Stretching zero-point energy of 2,2-dibromopropane

Consider the 6 bonds to hydrogen of 2,2-dibromopropane (SMILES CC(C)(Br)Br), leaving out all other motion: 1, 2, 3 and 4 are C–H (1.102 Å, a = 1.93 Å⁻¹); 5 and 6 are C–H (1.098 Å, a = 1.92 Å⁻¹). With Δrᵢ a bond's extension and aᵢ its Morse parameter, let xᵢ = aᵢΔrᵢ ∈ ℝ, pᵢ = −i∂/∂xᵢ and yᵢ = 1 − exp(−xᵢ). Wilson's kinetic matrix and B3LYP/def2-SVP force constants, rounded and without couplings under 0.4%, give symmetric matrices g and f. In cm⁻¹, H = p·gp + y·fy, with

p·gp = 67.5(p₁² + p₂² + p₃² + p₄²) + 66.8(p₅² + p₆²) − 3.4(p₁p₂ + p₃p₄) − 3.3(p₁p₅ + p₂p₅ + p₃p₆ + p₄p₆),
y·fy = 35700(y₁² + y₂² + y₃² + y₄²) + 37100(y₅² + y₆²).

Bound its lowest eigenvalue E. All claims are about this model, not about experiment.

Bounds, including any figure marked "at least", are rounded outwards (lower ones down, upper ones up); within lower bounds, ε and d·η/2 are rounded up, and the bonds' energies down. The percentages below come from the printed numbers.

Uncoupled, each bond would be a Morse oscillator with energy √(gᵢᵢfᵢᵢ) − gᵢᵢ/4, in all 4·1535.462 + 2·1557.555 = 9256.958. Since |2gᵢⱼpᵢpⱼ| ≤ ε(gᵢᵢpᵢ² + gⱼⱼpⱼ²) for ε = |gᵢⱼ|/√(gᵢᵢgⱼⱼ), and likewise for f, paying for the cross terms leaves the shares (0.949, 0.949, 0.949, 0.949, 0.95, 0.95) of the gᵢᵢ and (1, 1, 1, 1, 1, 1) of the fᵢᵢ. So E ≥ 4·1496.21 + 2·1518.52 = 9021.88, and with one quantum in bond 1 the next level is at least 11918.24.

Completing a square with any vector field F(x) gives p·gp ≥ div F − F·g⁻¹F. Take F = N(y − η) for a matrix N with diagonal d, so that div F = Σdᵢ(1 − yᵢ), and put η = f⁻¹d/2. What remains is a quadratic form, and

E ≥ tr N − d·η/2 whenever f − Nᵀg⁻¹N ⪰ 0.

For N = diag(1513.1, 1513.1, 1513.1, 1513.1, 1535.3, 1535.3) that matrix has the pivots 1740, 1300, 1740, 1300, 1.70, 1.70, and E ≥ 9123 − 95.90. The choice N = √(gf) makes the matrix vanish. Its trace is half the sum of the harmonic frequencies 3037.7, 3037.7, 3143.5, 3143.5, 3175.1, 3175.1, which before their rounding is at least 9356.403. It has d = (1552.09, 1552.09, 1552.09, 1552.09, 1574.02, 1574.02) and η = (0.0217, 0.0217, 0.0217, 0.0217, 0.0212, 0.0212), whose unrounded values give d·η/2 ≤ 100.869.

From above, take the product of exp(−bᵢ(1 − mᵢ)xᵢ + bᵢyᵢ), with b = (23, 23, 23, 23, 23.57, 23.57) and means ⟨y⟩ = m = (0.0217, 0.0217, 0.0217, 0.0217, 0.0212, 0.0212). Its energy is 4578.72 (kinetic) + 4577.65 (variances) + 100.59 (m·fm). Ritz's method multiplies it by polynomials in y. Each distance below is to the best opposite bound, 9255.545622 or 9255.545624, relative to the anharmonic correction 100.869.

method | bound | distance | time
N diagonal | ≥ 9027.10 | 226% | 30 ms
N on bonds that meet (18 entries) | ≥ 9255.534 | 0.012% | 20 ms
N full (36 entries) | ≥ 9255.534 | 0.012% | 4 ms
degree 0 (1 function) | ≤ 9257.0 | 1.4% | 30 ms
degree 2 (28 functions) | ≤ 9255.567 | 0.021% | 40 ms
degree 4 (210 functions) | ≤ 9255.545657 | 3.5×10⁻⁵% | 60 ms
degree 6 (924 functions) | ≤ 9255.545624 | 2.0×10⁻⁶% | 70 ms

Temple's inequality, with the variance 0.002089 at degree 6 and the next level's bound 11918.24, gives E ≥ 9255.545622. That beats the full N. So 9255.545622 ≤ E ≤ 9255.545624 for 2,2-dibromopropane, and the uncoupled value is too high by at least 1.4.

Forcing some entries of N to zero, and maximizing its trace again, shows what the 5 kinds of pair with the largest |NᵢⱼNⱼᵢ| are worth; the loss is the fall in the lower bound. Couplings are relative to the geometric mean of the diagonal, and the correlation of the y's is the Ritz state's.

pairs | bonds | in g | in f | correlation | loss
(1,2) (3,4) | C–H, C–H | −0.025 | 0 | −0.013 | 77
(1,5) (2,5) (3,6) (4,6) | C–H, C–H | −0.025 | 0 | −0.012 | 110
(1,6) (2,6) (3,5) (4,5) | C–H, C–H | 0 | 0 | 0.000 | <0.3
(5,6) | C–H, C–H | 0 | 0 | 0.000 | <0.3
(1,4) (2,3) | C–H, C–H | 0 | 0 | 0.000 | <0.3

For other masses, recalculate the full N, and the Ritz value at degree 6 with b and m adapted to the new g. A deuteron on bond 1 makes g₁₁ = 36.37 and 8850.180 ≤ E ≤ 8850.193. A deuteron on bond 5 makes g₅₅ = 35.99 and 8844.230 ≤ E ≤ 8844.242. In this model deuterium therefore prefers bond 5 (C–H), by at least 5.9 cm⁻¹.

Gaps and ratios use the printed bounds unless stated. Intermediate decimals and uncertified values are each rounded from full precision. The final lower bound is from Temple's inequality.